Temple and Schur bounds for V₄ as a centred triangle

All 4 sites are V⁴⁺ (s = 1/2). H = Σ J Sᵢ·Sⱼ over 6 bonds (model values, cm⁻¹):
J = 150 on 1–2
J = 120 on 2–3, 2–4, 3–4
J = 20 on 1–3, 1–4
Bound E(S), the lowest energy of total spin S, and find the ground state's spin.

Bounds are rounded outwards (lower ones down, upper ones up), and the terms of Schur's sum are rounded up. Errors and differences come from the printed numbers.

With S(…) summing spins, H is H₀ = 120 S₃·S₄ + 20 S₁·S(3,4) + 120 S(1,3,4)·S₂ plus V = 30 S₁·S₂. If S(3,4) and S(1,3,4) have spins a and b, H₀ has Kambe's levels ε = 50 a(a+1) − 50 b(b+1) + 60 S(S+1) − 142.5. Also 30 S₁·S₂ ≥ −30×(1/2)×(1/2 + 1) = −22.5.

By Weyl, a sector's nth level is at least its nth ε − 22.5; ρ is this bound for n = 2. Its first Kambe state has ⟨H⟩ = η ≥ E, where each bond of V adds J × projection factors × the dot product of the groups it joins. V's squared elements w to other states follow from 6j symbols, and only nonzero ones are listed. Temple gives E ≥ η − Σw/(ρ − η) if η < ρ. The Schur complement gives E ≥ L if L < ρ and Σ w/(ε − 22.5 − L) ≤ η − L.

S = 1, 3 multiplets: (a, b) = (1, 3/2) at ε = −110, (0, 1/2) at −60, (1, 1/2) at 40.
  η = −110 + 30×(1/3)×(−5/4) = −122.5, and ρ = −82.5.
  To (1, 1/2) at 40: w = 30²×2/9 = 200
  Temple: E ≥ −122.5 − 200/40 ≥ −127.50.
  Schur: L = −123.92 works, as 200/141.42 ≤ 1.4143 ≤ 1.42.

S = 0, 2 multiplets: (a, b) = (0, 1/2) at ε = −180, (1, 1/2) at −80.
  η = −180 + 30×(−3/4) = −202.5, and ρ = −102.5.
  Every w vanishes, so E = η.

Diagonalization certifies −123.741 ≤ E(1) ≤ −123.740. Errors from that upper end, relative to η − E ≈ −122.5 + 123.74 = 1.24, with Schur and Ritz keeping the lowest Kambe states exactly:
  Weyl: ≥ −132.5 (706%)
  Temple: ≥ −127.50 (303%)
  1 to 2 states: ≥ −123.92 (15%), ≤ −122.5 (100%)
Second-order perturbation theory, −122.5 − 200/150 ≈ −123.833, is too low by 7.5% of η − E.

For other spins Weyl gives E(2) ≥ 107.5 from (1, 3/2). So S = 0 is lowest, by between −123.741 + 202.5 = 78.759 and −123.74 + 202.5 = 78.76 cm⁻¹.